Free energy of a mixed-spin Heisenberg cluster of six sites

Quantum spins a, c, d, e, f of size 1/2 and b of size 3/2 have H = ΣJ S·S′ = a·b + a·e + b·c + b·e + b·f + c·d + d·e. With ħ and Boltzmann's constant 1, bound F = −T ln Z at T = 1.

Bounds are rounded outwards (lower ones down, upper ones up), and the gaps between them come from the printed numbers.

There are 2⁵ × 4 = 128 states. With X = S(S + 1) = 3/4 and 15/4, the means mₙ of Hⁿ over them are m₁ = 0, m₂ = ΣJ²XX′/3 = (4×(3/4)×(15/4) + 3×(3/4)²)/3 = 69/16 and, with one triangle, abe, m₃ = (2/3)ΣΠ(JX) − ΣJ³XX′/6 = (2/3)(135/64) − (207/16)/6 = −3/4. Exact integer traces give the next ones as 11457/256, −3795/128, 2598645/4096, −1817571/2048.

Adding angular momenta, b·(a + f) ≥ −5/2, e·(a + b + d) ≥ −7/4 and c·(b + d) ≥ −3/2, so H ≥ −23/4. Parallel spins give the ceiling 15/4.

Z/128 is the mean over the spectrum of φ(x) = exp(−x), whose derivatives alternate in sign. A Gauss, Radau or Lobatto rule replaces the spectrum by a few weighted nodes with the same first K moments. It fixes none, one or both of those two ends as nodes, and the others are the roots of an orthogonal polynomial. By Hermite's remainder it overestimates Z if it has a node at −23/4, and otherwise underestimates it.
K = 2: Radau gives (3/26) φ(−23/4) + (23/26) φ(3/4) ≈ 36.253 + 0.418, so F ≥ −8.455.
   Radau gives (75/98) φ(−23/20) + (23/98) φ(15/4) ≈ 2.4170 + 0.0055, so F ≤ −5.736.
K = 3: Lobatto gives 0.05171 φ(−23/4) + 0.7747 φ(−21/46) + (851/4902) φ(15/4) ≈ 16.25 + 1.22 + 0.004, so F ≥ −7.713.
   Gauss, from the roots of 368x² + 64x − 1587, gives 0.47908 φ(−2.1654) + 0.5209 φ(1.992) ≈ 4.177 + 0.071, so F ≤ −6.298.
K = 4: Radau, from the roots of 40848x² − 43976x − 137847, gives 0.02614 φ(−23/4) + 0.5846 φ(−1.376) + 0.38927 φ(2.4525) ≈ 8.213 + 2.314 + 0.034, so F ≥ −7.210.
   Radau, from the roots of 5104x² + 11992x − 9241, gives 0.2755 φ(−2.961) + 0.6057 φ(0.6115) + 0.1188 φ(15/4) ≈ 5.322 + 0.329 + 0.003, so F ≤ −6.584.
K = 5: Lobatto, from the roots of 362224x² + 418648x − 853225, gives 0.01358 φ(−23/4) + 0.37889 φ(−2.2178) + 0.5059 φ(1.062) + 0.1016 φ(15/4) ≈ 4.267 + 3.481 + 0.175 + 0.002, so F ≥ −6.923.
   Gauss, from the roots of x³ + 0.715857x² − 10.2532x − 2.33714, gives 0.17353 φ(−3.4738) + 0.58054 φ(−0.2255) + 0.24593 φ(2.983) ≈ 5.598 + 0.727 + 0.012, so F ≤ −6.698.
K = 6: Radau, from the roots of x³ − 0.79961x² − 8.6217x + 2.7770, gives 0.0086563 φ(−23/4) + 0.268278 φ(−2.73046) + 0.53203 φ(0.3165) + 0.19104 φ(3.214) ≈ 2.720 + 4.115 + 0.388 + 0.008, so F ≥ −6.831.
   Radau, from the roots of x³ + 3.5498x² − 3.5948x − 7.4681, gives 0.096822 φ(−3.9816) + 0.45009 φ(−1.1706) + 0.3663 φ(1.602) + 0.08678 φ(15/4) ≈ 5.190 + 1.451 + 0.074 + 0.002, so F ≤ −6.756.

Twenty traces took <0.01 s. Gaps are relative to −T ln 128 − F, which is 1.93 at the last row's midpoint, and K = 11 is skipped.
K | F ≥ | F ≤ | gap
6 | −6.831 | −6.756 | 3.9%
7 | −6.791 | −6.771 | 1.0%
8 | −6.7828 | −6.7777 | 0.26%
9 | −6.77973 | −6.77873 | 0.052%
10 | −6.77926 | −6.77904 | 0.011%
12 | −6.7791133 | −6.7791069 | 0.00033%
13 | −6.77910915 | −6.77910829 | 4.5×10⁻⁵%
For the lower bound at K = 6, the bond-by-bond floor −29/4 gives −6.906, and the floor −5.13 from a certified diagonalization gives −6.807.

The susceptibility has χT = tr M²e^(−H/T)/Z, with M = ΣSᶻ. The same rules bound that trace, on the spectrum weighted by M², and it is divided by the opposite bound on Z. The mean of M² over all states is ΣX/3 = 5/2, that of M²H is (2/9)ΣJXX′ = 23/8, and higher powers of H give 403/32, 3707/128, 67169/512, 723983/2048. With K = 12:
T | F ≥ | F ≤ | χT ≥ | χT ≤
4 | −19.948 | −19.947 | 1.850 | 1.851
2 | −10.760 | −10.759 | 1.364 | 1.365
1 | −6.780 | −6.779 | 0.792 | 0.793
1/2 | −5.451 | −5.448 | 0.343 | 0.347
1/4 | −5.24 | −5.13 | 0.06 | 0.17